Casimir inequalities for the spin-½ Heisenberg chain of corner-sharing hexagons

Each cell n ∈ ℤ has spins aₙ, bₙ, cₙ, dₙ and fₙ of length ½ (ħ = 1), and

H = Σₙ [−aₙ·bₙ − aₙ·cₙ − dₙ·aₙ₊₁ − fₙ·aₙ₊₁ + 2 (bₙ·dₙ + cₙ·fₙ)].

Bound the ground-state energy per cell, e, in exact rationals by adding angular momenta.

Bounds and percentage ranges are rounded outwards (lower ends down, upper ends up). The gap and percentages come from the printed bounds.

Averaged over n, let x = ⟨aₙ·bₙ + aₙ·cₙ + dₙ·aₙ₊₁ + fₙ·aₙ₊₁⟩/4 and y = ⟨bₙ·dₙ + cₙ·fₙ⟩/2, so that e = −4x + 4y. A block here is two groups of spins, with one coupling inside each and one between them. The pairs in a group of total length A add up to [A(A + 1) − Σs(s + 1)]/2, and groups of lengths A ≥ B have a scalar product in [−B(A + 1), AB]. A block's lowest level, averaged over its images under the lattice's symmetries, is a linear inequality on the means, and a linear program combines these.

Single bonds give x ≤ 1/4 and y ≥ −3/4, so e ≥ −1 − 3 = −4. Such blocks of three, four, five or six gain nothing in x and y alone.

All two-group blocks of up to six among seven consecutive spins (ordered a₁, b₁, c₁, d₁, f₁, a₂, …), with 12 unknowns, stay at −4.

From above, take products of blocks in which two groups at full length are coupled to their least total spin. The projection theorem gives the moments, and a bond between blocks has their product. Periods of 1 and 2 cells were searched.
- Single spins, repeated every two cells: point a₁, b₁, c₁, d₂, f₂ up and d₁, f₁, a₂, b₂, c₂ down. Then x = 1/4 and y = −1/4, so e ≤ −2.
- Pairs, repeated every cell: couple b₁ with d₁ to a singlet, so that ⟨b₁·d₁⟩ = −3/4; likewise c₁ with f₁; point a₁ up. Then x = 0 and y = −3/4, so e ≤ −3.
- Up to five spins: nothing lower was found.

Numerically, locally translation-invariant density matrices on 11 spins certify e ≥ −3.389 (0.8 s for the best cluster tried), and a matrix-product state of bond dimension 32 certifies e ≤ −3.370 (1 s). The gap between the rational bounds −4 and −3 is 1.00, about 30% of |e| ≈ 3.370. By the numerical bounds, the rational lower bound's own error is 61 to 63% of that gap.

The matrix-product state has x = 0.1466 and y = −0.6959 (uncertified). Its excess over −4 is the sum of each inequality's slack times its multiplier:

inequality | slack | multiplier | product
x ≤ 1/4 | 0.1034 | 4 | 0.4136
y ≥ −3/4 | 0.0541 | 4 | 0.2164

These products, from the rounded means, add up to 0.6300.